Ground state of 28 particles with the Coulomb repulsion 1/r on an open cylinder

28 identical classical particles lie on the cylinder ρ = 1, 0 ≤ z ≤ 8 (ρ is the distance from the z axis). Each of the 378 pairs adds v = 1/r, with r the straight-line distance. Enclose the lowest energy E₀ over all configurations.

Bounds are rounded outwards (lower ones down, upper ones up). Gaps come from the printed bounds, and shares of the gap are rounded so that they add up.

The tangent in r² at r = 5.94 gives v ≥ 0.25252 − 0.0023857r² (rounded outwards). All points lie in a ball of squared radius 17, so Σ_pairs r² ≤ 13328, and E₀ ≥ 63.6. A regular 28-gon at ρ = 1 has the distances 0.224, 0.445, 0.661, 0.868, 1.064, 1.247, 1.414, 1.564, 1.693, 1.802, 1.888, 1.95, 1.987, 2. Unrounded, they give v = 4.47, 2.25, 1.51, 1.15, 0.940, 0.802, 0.707, 0.640, 0.591, 0.555, 0.530, 0.513, 0.503, 0.500, so E₀ ≤ 432.

The best of 600 numerical descents (point group Cs), with its particles grouped by place on the meridian, and with distances and energies from the unrounded positions:
particles | ρ | z | azimuths φ (°) | nearest r | Σv within
6 | 1 | 0 | 0 59 120 179 240 299 | 0.98 to 0.99 | 10.966
3 | 1 | 1.311 | 89 212 326 | 1.39 to 1.41 | 1.734
3 | 1 | 2.46 to 2.58 | 26 152 269 | 1.52 to 1.59 | 1.731
3 | 1 | 3.68 to 3.85 | 89 208 331 | 1.603 | 1.727
3 | 1 | 5.05 to 5.09 | 35 144 269 | 1.55 to 1.56 | 1.739
4 | 1 | 6.47 to 6.65 | 89 182 269 356 | 1.39 to 1.46 | 3.816
6 | 1 | 8 | 0 59 119 179 238 300 | 0.99 to 1 | 10.965
Pairs between rows add 98.729. The total, verified and rounded up, gives E₀ ≤ 131.407.

Let K(x, x′) = Σ_m K_m(s, s′) cos m(φ − φ′), s being the place on the meridian. If each K_m is a positive semidefinite form in a few functions of s, then Σ_ij K, with i = j included, is a sum of squares. Subtracting it and sharing the one-body terms among the pairs gives E₀ ≥ 378 min [v − 2K(x, x′) + W(x) + W(x′)] with W = −K(x, x)/27. With functions adapted to the trial configuration above, a semidefinite program picks K at sampled positions, and the minimum is then bounded rigorously on small cells that cover all positions. Its dual, the relaxed optimum, is a pair distribution that no configuration need have. The table gives its (uncertified) particle count and mean z in zones cut midway between the rows above. Gaps are relative to 28a|v′(a)| = 20.1, with a = 1.39 the median nearest distance.
functions for m = 0, 1, … | relaxed optimum | lower bound | gap | seconds
7 5 | 8.17 at 0.02, 1.49 at 1.68, 2.79 at 2.55, 2.18 at 3.75, 2.92 at 5.01, 2.29 at 6.21, 8.16 at 7.99 | 122.46 | 45% | 5.9
9 7 4 | 7.84 at ≈0, 0.54 at 1.74, 3.39 at 2.08, 3.81 at 3.9, 1.07 at 5.13, 3.32 at 5.98, 8.03 at 8 | 125.69 | 28% | 6.4
12 10 9 6 1 | 6.9 at ≈0, 2.62 at 1.47, 3.02 at 2.63, 2.88 at 3.99, 2.69 at 5.27, 3.03 at 6.43, 6.86 at 8 | 129.96 | 7.2% | 9.9
13 12 12 12 11 8 1 | 6.43 at ≈0, 3.22 at 1.5, 2.67 at 2.71, 2.85 at 3.87, 2.88 at 5.12, 3.52 at 6.46, 6.43 at 8 | 131.104 | 1.5% | 22
13 12 12 12 12 9 4 | 6.42 at ≈0, 3.31 at 1.51, 2.54 at 2.72, 2.87 at 3.85, 2.92 at 5.11, 3.52 at 6.47, 6.42 at 8 | 131.105 | 1.5% | 13

A harmonic costs nothing on a thin ring where its own sum vanishes. On the trial's first row of 6, the unrounded angles give Σ_ij cos m(φ − φ′) = 6×10⁻⁵, 3×10⁻⁵, 0.03, 0.0002, 0.002, 35.86 for m = 1 to 6. Of the best kernel's gap of 0.302 (with shares from unrounded values), 31% is the trial's Σ_ij K, led by m = 0 (27%) and m = 3 (3%). Passing from sampled positions to whole cells loses 31%, and the rest is pairs above the minimum.

The number n of particles with 0.75 < z < 7.25 is 16 in the trial and 15.16 in the best kernel's relaxed optimum. Once n is fixed, pairs with two, one or no particles there can have separate minima. For n = 16 a new kernel gives 120 × 0.354818 + 192 × 0.347713 + 66 × 0.332375 ≥ 131.275. One more kernel is made for n = 0 to 15 together and one for n = 17 to 28 together (54 s in all), and each n takes the best bound from any kernel, the earlier ones included:
n | E, at least
0 to 6 | 131.411
7 | 131.386
8 | 131.359
9 | 131.332
10 | 131.303
11 | 131.272
12 | 131.241
13 | 131.207
14 | 131.173
15 | 131.137
16 | 131.275
17 | 131.670
18 | 132.135
19 to 28 | 132.584
Bounds above 131.407 rule out all but n = 7 to 16 for a ground state. In all, 131.137 ≤ E₀ ≤ 131.407, a gap of 1.3% against the tangent's 337%.